Consistent marginals for the spin-(½, 1) XXZ two-leg ladder with biquadratic exchange

Each cell n ∈ ℤ has spins aₙ and bₙ of lengths ½ and 1 (ħ = 1), and

H = Σₙ [aˣₙaˣₙ₊₁ + aʸₙaʸₙ₊₁ + bˣₙbˣₙ₊₁ + bʸₙbʸₙ₊₁ + 2 (aᶻₙaᶻₙ₊₁ + bᶻₙbᶻₙ₊₁ + aᶻₙbᶻₙ) + aˣₙbˣₙ + aʸₙbʸₙ − 0.25 (bₙ·bₙ₊₁)²].

Bound the ground-state energy per cell, e, by requiring a cluster's density matrix to look translation invariant.

Gaps and percentages come from the printed, rounded numbers, unless stated otherwise.

On the consecutive sites b₁, a₂, b₂, a₃, b₃ (written b₁…b₃), sharing each term equally among its copies gives

K = aˣ₂aˣ₃ + aʸ₂aʸ₃ + (1/2) (bˣ₁bˣ₂ + bʸ₁bʸ₂ + bˣ₂bˣ₃ + bʸ₂bʸ₃ + aˣ₂bˣ₂ + aʸ₂bʸ₂ + aˣ₃bˣ₃ + aʸ₃bʸ₃) + 2 aᶻ₂aᶻ₃ + bᶻ₁bᶻ₂ + bᶻ₂bᶻ₃ + aᶻ₂bᶻ₂ + aᶻ₃bᶻ₃ − (1/8) [(b₁·b₂)² + (b₂·b₃)²],

whose translates add up to H. The lowest sectors of K begin at −3.900 for total Sᶻ = 0 (26 states), −4.51704 for ±1 (22) and −2.494 for ±2 (13). So e ≥ −4.5171 (bounds are verified and rounded outwards). Averaged over translations, the true state has the same reduced density matrix (marginal) on b₁a₂b₂ and b₂a₃b₃, and minimizing ⟨K⟩ under that condition raises the bound to −4.4244. To see what matters, each row below requires one more operator to have the same mean on all its copies in the cluster. Each was picked for its gain and simplicity, from up to 13 tried at that step.

operator | copies' means in the previous optimal density matrix | e ≥ | part of the full gain so far | lost if only this row is dropped (from unrounded values)
(bᶻₙ)² | 0.937, 0.888, 0.929 | −4.4713 | 49% | 31%
aˣₙbˣₙ + aʸₙbʸₙ | −0.13, −0.25 | −4.4509 | 71% | 9%
bˣₙaˣₙ₊₁ + bʸₙaʸₙ₊₁ | 0.056, 0.079 | −4.4401 | 83% | 14%
aᶻₙbᶻₙ | −0.385, −0.404 | −4.4300 | 94% | 12%
{bₙ·bₙ₊₁, bₙ₊₁·aₙ₊₁} (anticommutator) | 1.22, 1.13 | −4.4287 | 95% | 2%
bᶻₙaᶻₙ₊₁ | 0.374, 0.380 | −4.4276 | 97% | 1%
{aₙ₊₁·bₙ, bₙ·bₙ₊₁} (anticommutator) | −1.102, −1.121 | −4.4267 | 98% | 0.9%

The multipliers of these conditions add terms that cancel between translates. Rounded, they give the certificate

K′ = aˣ₂aˣ₃ + aʸ₂aʸ₃ + 0.5 (bˣ₁bˣ₂ + bʸ₁bʸ₂) + 0.5 (bˣ₂bˣ₃ + bʸ₂bʸ₃) + 2 aᶻ₂aᶻ₃ + bᶻ₁bᶻ₂ + bᶻ₂bᶻ₃ + 0.75 (aˣ₂bˣ₂ + aʸ₂bʸ₂) + 0.25 (aˣ₃bˣ₃ + aʸ₃bʸ₃) + 1.75 aᶻ₂bᶻ₂ + 0.25 aᶻ₃bᶻ₃ − 0.125 (b₁·b₂)² − 0.125 (b₂·b₃)² + 0.5 (bᶻ₁)² − 1.25 (bᶻ₂)² + 0.75 (bᶻ₃)² − 1.25 (bˣ₁aˣ₂ + bʸ₁aʸ₂) + 1.25 (bˣ₂aˣ₃ + bʸ₂aʸ₃) − 0.5 bᶻ₁aᶻ₂ + 0.5 bᶻ₂aᶻ₃.

The multiplier of {bₙ·bₙ₊₁, bₙ₊₁·aₙ₊₁} rounds to zero. The multiplier of {aₙ₊₁·bₙ, bₙ·bₙ₊₁} rounds to zero. The lowest sectors of K′ begin at −4.374 for total Sᶻ = 0, −4.43264 for ±1 and −3.773 for ±2. So e ≥ −4.4327. The last row's −4.4267 uses the multipliers before rounding, and the full −4.4244 uses all the conditions, in separate certificates.

Matrix-product states of bond dimension χ give e ≤ −4.245 (χ = 2), −4.300 (χ = 4) and −4.308 (χ = 8 to 32). The best product state found has −4.000, so the correlation energy is about 0.308. The table's three lower bounds impose no condition, equal means for the terms of H, and equal marginals. The gap from the third to −4.308 is given relative to the correlation energy.

best cluster tried of each length | states | no condition | terms of H | marginals | gap | time
a₁…b₂ | 36 | −5.107 | −5.107 | −5.107 | 259% | 0.5 s
b₁…b₃ | 108 | −4.5171 | −4.483 | −4.4244 | 38% | 0.1 s
b₁…a₄ | 216 | −4.454 | −4.437 | −4.339 | 10% | 0.2 s
b₁…b₄ | 648 | −4.424 | −4.336 | −4.329 | 6.8% | 1 s

Hence −4.329 ≤ e ≤ −4.308. The lower bound comes from the marginals on b₁…b₄, by a separate certificate that is not printed. On b₁…b₄, operators outside H close 25% of the gap left at −4.336.

uncertified mean (a selection) | optimum on 5 spins | on 7 | trial state
aˣₙaˣₙ₊₁ + aʸₙaʸₙ₊₁ | −0.259 | −0.103 | −0.086
bˣₙbˣₙ₊₁ + bʸₙbʸₙ₊₁ | −0.444 | −0.366 | −0.315
aᶻₙaᶻₙ₊₁ | −0.237 | −0.229 | −0.233
bᶻₙbᶻₙ₊₁ | −0.867 | −0.886 | −0.907
aˣₙbˣₙ + aʸₙbʸₙ | −0.133 | −0.161 | −0.144
aᶻₙbᶻₙ | −0.386 | −0.443 | −0.456
(bₙ·bₙ₊₁)² | 2.436 | 2.339 | 2.292
(bᶻₙ)² | 0.918 | 0.930 | 0.944

The optimum has entropy 1.24 bits on b₁…b₃ but 1.84 on b₁a₂b₂, a drop that no translation-invariant state can have. On b₁…b₄ the drop is 0.56 bits.

With coefficient g on O = (bₙ·bₙ₊₁)², equal marginals within b₁…a₄ and freshly optimized trial states with χ ≤ 16 give:

g | e ≥ | e ≤ | product state | gap | ⟨O⟩ at the optimum | in the trial state
−0.125 | −4.048 | −4.024 | −3.750 | 8.8% | 2.304 | 2.255
−0.25 | −4.339 | −4.308 | −4.000 | 10% | 2.351 | 2.292
−0.375 | −4.636 | −4.597 | −4.250 | 11% | 2.396 | 2.327
−0.5 | −4.938 | −4.890 | −4.500 | 12% | 2.438 | 2.358
−0.75 | −5.557 | −5.487 | −5.000 | 14% | 2.514 | 2.414